Two biased qubits with XX coupling, and one mode with transverse coupling

With Pauli matrices X, Y, Z and an untruncated oscillator a, in units of a's quantum,
H = 0.25(X₁ + X₂) + 1.5Z₁ + 3Z₂ + 0.5X₁X₂ + a†a + (X₁ + X₂)(a + a†).
Bound the ground energy E from below, by sums of squares and by constraints on the ground state's moments.

Bounds are rounded outwards (lower ones down, upper ones up). Gaps and percentages come from the printed numbers, unless stated otherwise.

H is real. A Ritz state with up to 20 quanta gives E ≤ −5.54159354, which is S ≈ 0.989 below the uncoupled level at −4.553. Dropping the square A†A with A = X₁ + X₂ + a leaves −2 + 0.25(X₁ + X₂) + 1.5Z₁ + 3Z₂ − 1.5X₁X₂, so E ≥ −6.7996, a gap of 1.3 S.

Any other squares A†A may be dropped too, if what remains acts on the qubits alone. Letting A combine a, a† and qubit operators of the same symmetry gives −5.6106, closing 95% of that gap. Further terms in A, the best pair first, with the runners-up in brackets:
X₂a and X₂a†: −5.5462, 99.6% closed (in their place, the pair with X₁a would reach about −5.5492 and that with X₁X₂a −5.5540).
X₁a and X₁a†: −5.54220, 99.95% closed (in their place, the pair with X₁X₂a would reach about −5.54220 and that with Z₁a −5.54315).

Pruned and rounded, such a certificate is H = R + Σ Qᵢⱼvᵢ†vⱼ, with Q positive semidefinite and given by its lower triangle:
v = (X₁, iY₁, Z₁, X₂, iY₂, X₁Z₂, a, a†),
Q = [1.031; −0.439, 0.264; −0.064, 0.13, 0.146; 1.074, −0.528, −0.162, 1.185; −0.718, 0.43, 0.213, −0.863, 0.703; 0.053, −0.108, −0.12, 0.135, −0.177, 0.101; 0.772, −0.19, 0.141, 0.676, −0.311, −0.117, 0.834; 0.228, −0.19, −0.141, 0.324, −0.311, 0.117, 0, 0.166].
Expanding reproduces H's terms with oscillators, here up to adjoints:
X₁a: 0.772 + 0.228 = 1
X₂a: 0.676 + 0.324 = 1
a†a: 0.834 + 0.166 = 1
iY₁a: 0.19 − 0.19 = 0
Z₁a: 0.141 − 0.141 = 0
iY₂a: 0.311 − 0.311 = 0
X₁Z₂a: −0.117 + 0.117 = 0
What remains is R = −3.596 − 0.01X₁ + 0.622Z₁ + 0.25X₂ + 1.168Z₂ − 1.294X₁X₂ − 0.86Y₁Y₂ + 0.324Z₁X₂ − 0.216Z₁Z₂, whose lowest eigenvalue gives E ≥ −5.658. This short version closes 91% of the first gap.

Allowing every A that is linear in the oscillator is the same as minimizing ⟨H⟩ over moments of degree 2 with all ⟨A†A⟩ ≥ 0, and gives −5.54174. An eigenstate also has ⟨[H, O]⟩ = 0, which that optimum violates. Of the most violated cases, these four gain most, with shares from unrounded bounds:
[H, Z₁Z₂a] = −i(Y₁Z₂ + Z₁Y₂) − 0.5i(Y₁Z₂a + Z₁Y₂a) − Z₁Z₂a − 2i(Y₁Z₂a² + Y₁Z₂a†a + Z₁Y₂a² + Z₁Y₂a†a) has the mean 0.0065. Imposed alone, it closes 2.7% of what is left.
[H, Y₁Y₂a] = i(Y₁Z₂ + Z₁Y₂) − 3iX₁Y₂a − 6iY₁X₂a − Y₁Y₂a + 0.5i(Y₁Z₂a + Z₁Y₂a) + 2i(Y₁Z₂a² + Y₁Z₂a†a + Z₁Y₂a² + Z₁Y₂a†a) has the mean −0.0067. Imposed alone, it closes 2.2% of what is left.
[H, Z₁a] = −iY₁ − Z₁X₂ − 0.5iY₁a − Z₁a − iY₁X₂a − 2i(Y₁a² + Y₁a†a) has the mean −0.0036. Imposed alone, it closes 1.7% of what is left.
[H, Z₁X₂a] = −Z₁ − iY₁X₂ − iY₁a − 0.5iY₁X₂a − Z₁X₂a + 6iZ₁Y₂a − 2i(Y₁X₂a² + Y₁X₂a†a) has the mean 0.0045. Imposed alone, it closes 1.7% of what is left.
A ground state has ⟨O†[H, O]⟩ ≥ 0 as well, since O cannot lower its energy. One case limits the fourth moment:
O = a²: ⟨2(X₁a†²a + X₂a†²a) + 2a†²a²⟩ ≤ 0.

In the table O runs over the products whose commutator fits the degree, and ⟨Oᵢ†[H, Oⱼ]⟩ is a positive matrix. A row keeps the bound from a subset of its constraints if that came out higher.
constraints | moments | lower bound | gap/S | time
degree 2: squares | 51 | −5.54174 | 1.5e-4 | 10 ms
and [H, O] | 51 | −5.5415952 | 1.7e-6 | 10 ms
and O†[H, O] | 51 | −5.5415952 | 1.7e-6 | 30 ms
degree 4: squares alone | 125 | −5.54174 | 1.5e-4 | 40 ms
and O†[H, O] for O = a² | 125 | −5.541663 | 7.0e-5 | 40 ms
and [H, O] | 125 | −5.54159454 | 1.0e-6 | 40 ms
and O†[H, O] | 125 | −5.54159454* | 1.0e-6 | 0.2 s
*Proved, but the solver was too inaccurate to tell whether these constraints give more.
Squares of degree 4 alone gain nothing, as their quartic terms cannot cancel. The solver's residuals are bounded with the ground state's ‖aᵏψ‖ ≤ 2ᵏ, which follows from taking those powers for O. Maximizing ⟨H⟩ under the last row's constraints gives E ≤ −5.541549 with no trial state.

With ⟨H⟩ held below the Ritz bound, the sixth row encloses these moments of the equal mixture of ground states:
moment | first row's optimum (uncertified) | proved
⟨X₁⟩ | −0.848 | [−0.8492, −0.8490]
⟨Z₁⟩ | −0.491 | [−0.4909, −0.4908]
⟨X₂⟩ | −0.645 | [−0.6465, −0.6463]
⟨Z₂⟩ | −0.736 | [−0.7361, −0.7360]
⟨X₁X₂⟩ | 0.557 | [0.5571, 0.5573]
⟨X₁a⟩ | −1.335 | [−1.3357, −1.3355]
⟨X₂a⟩ | −1.059 | [−1.0594, −1.0592]
⟨a²⟩ | 2.394 | [2.3947, 2.3950]
⟨a†a⟩ | 2.286 | [2.2875, 2.2879]